Adsorbed layer on the square lattice, with a hard core, V₇ and V₈

The infinite square lattice consists of the integer points (x, y), with metric R² = x² + y². Each site has an occupation n = 0 or 1, and H = Σ V nᵢnⱼ, counting each pair once, with couplings labelled by symmetry class. No two particles may form a pair of class 1, 2, 3, 4, 5 or 6. The particles model adatoms on the hollow sites of an fcc(100) face, ignoring any lower symmetry of the substrate.

class | R² | example | pairs per site
1 | 1 | (0,0) to (1,0) | 2
2 | 2 | (0,0) to (1,1) | 2
3 | 4 | (0,0) to (2,0) | 2
4 | 5 | (0,0) to (2,1) | 4
5 | 8 | (0,0) to (2,2) | 2
6 | 9 | (0,0) to (3,0) | 2
7 | 10 | (0,0) to (3,1) | 4
8 | 13 | (0,0) to (3,2) | 4

Bound the least energy per site E₀ at each coverage θ from 0 to close packing, for (V₇, V₈) = (3, 2) and (6, 1).

With spatial averages θ = ⟨n⟩ and P = ⟨nᵢnⱼ⟩, the energy per site is E = 4V₇P₇ + 4V₈P₈. An inequality that holds in every state of a small cluster can be averaged over all the cluster's symmetry images. That makes it a linear constraint on these moments in any configuration, periodic or not. Below, a, b, c, … are the values on a cluster's sites, in order, and brackets give the classes of their pairs. Coexisting domains of two structures attain the chord between their points (θ, E). Kanamori's method proves a chord to be E₀ by writing E minus the chord as a sum of nonnegative terms.

For (3, 2), E = 12P₇ + 8P₈. A search of periodic cells suggests these structures, with moments (θ, P₇, P₈):
I: the empty lattice; (0, 0, 0); E = 0
II: particles only where 4x − y ≡ 0 mod 15 (15-site cell); (1/15, 0, 0); E = 0
III: particles only where 3x − y ≡ 0 mod 12 (12-site cell); (1/12, 1/48, 0); E = 1/4
IV: particles only where 3x − y ≡ 0 mod 10 (10-site √10×√10 cell); (1/10, 1/20, 0); E = 3/5

Chord I–II is exact, as E = 12P₇ + 8P₈ ≥ 0.
On the 18-site cluster a (0,−1), b (1,−1), c (2,−1), d (−1,0), e (0,0), f (1,0), g (2,0), k (3,0), l (−1,1), m (0,1), o (1,1), p (2,1), r (3,1), s (−1,2), t (0,2), u (1,2), v (2,2), w (3,2), add these lines, whose means follow the arrows:
  −(l + r) − 2(a + b + c + d + e + f + g + k + m + o + p + t + u + v) → −30θ
  2(ak + as + au + bt + bv + cd + cu + cw + dp + km) + er + gl + lv + rt → 24P₇
  2(av + ct + dv + kt) + ar + bs + bw + cl → 12P₈
  2dk − 2sw → 0, in a further class 9, with R² = 16
  dr + kl − (lw + rs) → 0, in a further class 10, with R² = 17
Over 63 allowed states the least sum is −2, so L₁ = 1 − 15θ + 12P₇ + 6P₈ ≥ 0.
Chord II–III is exact, as E − (15θ − 1) = L₁ + 2P₈ ≥ 0.
On the 14-site cluster a (0,−1), b (1,−1), c (2,−1), d (−1,0), e (0,0), f (1,0), g (2,0), k (−1,1), l (0,1), m (1,1), o (2,1), p (0,2), r (1,2), s (2,2) [79 pairs excluded; ar, bp, bs, cd, cr, do, gk, ks in class 7; as, ck, cp, ds in 8], the integer N = a+b+c+d+e+f+g+k+l+m+o+p+r+s has ⟨N⟩ = 14θ and ⟨N²⟩ = 14θ + 16P₇ + 8P₈, so (N−1)(N−2) ≥ 0 gives L₂ = 1 − 14θ + 8P₇ + 4P₈ ≥ 0.
Chord III–IV is exact, as E − (21θ − 3/2) = (3/2)L₂ + 2P₈ ≥ 0.
On a (−1,0), b (0,0), c (2,0), d (1,3) [ab, ac, bc excluded; bd, cd in 7; ad in 8], N = a+b+c−d has ⟨N⟩ = 2θ and ⟨N²⟩ = 4θ − 4P₇ − 2P₈, so N(N−1) ≥ 0 gives L₃ = θ − 2P₇ − P₈ ≥ 0.
Also 1/10 − θ = (1/10)L₂ + (2/5)L₃, so IV is close-packed.

So at chemical potential μ the ground state has θ = 1/15 for 0 < μ < 15 and θ = 1/12 for 15 < μ < 21. A linear program at fixed θ also bounds E₀, starting from the range that the one-site moment leaves each term alone (Fréchet's inequalities). The table gives its bound at the θ of II, III and IV as larger clusters are admitted, and the worst gap there, relative to |E| = 3/5 of IV.

θ | 1/15 | 1/12 | 1/10 | gap
each term alone (Fréchet) | 0 | 0 | 0 | 100%
plus L on ≤ 4 sites | 0 | 0 | 0 | 100%
plus L on ≤ 14 sites | 0 | 1/4 | 3/5 | 0
plus L on ≤ 18 sites | 0 | 1/4 | 3/5 | 0

For (6, 1), E = 24P₇ + 4P₈. The candidates are:
I: θ = 0, E = 0
II: θ = 1/15, E = 0
V: particles only where 3x + 2y ≡ 0 mod 12 (12-site cell); (1/12, 0, 1/24); E = 1/6
IV: θ = 1/10, E = 6/5

Chord I–II is exact, as E = 24P₇ + 4P₈ ≥ 0.
Chord II–V is exact, as E − (10θ − 2/3) = (2/3)L₁ + 16P₇ ≥ 0.
On a (1,0), b (2,0), c (0,1), d (0,2), e (3,3) [ab, ac, ad, bc, bd, cd excluded; be, de in 7; ae, ce in 8], L₄ = ⟨e(1−a)(1−b)(1−c)(1−d)⟩ = θ − 2P₇ − 2P₈ ≥ 0.
Chord V–IV is exact, as E − (62θ − 5) = 5L₂ + 8L₄ ≥ 0.
So θ = 1/15 for 0 < μ < 10 and θ = 1/12 for 10 < μ < 62. At θ = 1/10 the linear program's bound, with Fréchet's inequalities always kept, drops from 6/5 to 13/15 without L₂ and 2/5 without L₄. No other single L matters there.

The searches whose results were kept took 0.5 s, with candidate clusters and inequalities already listed.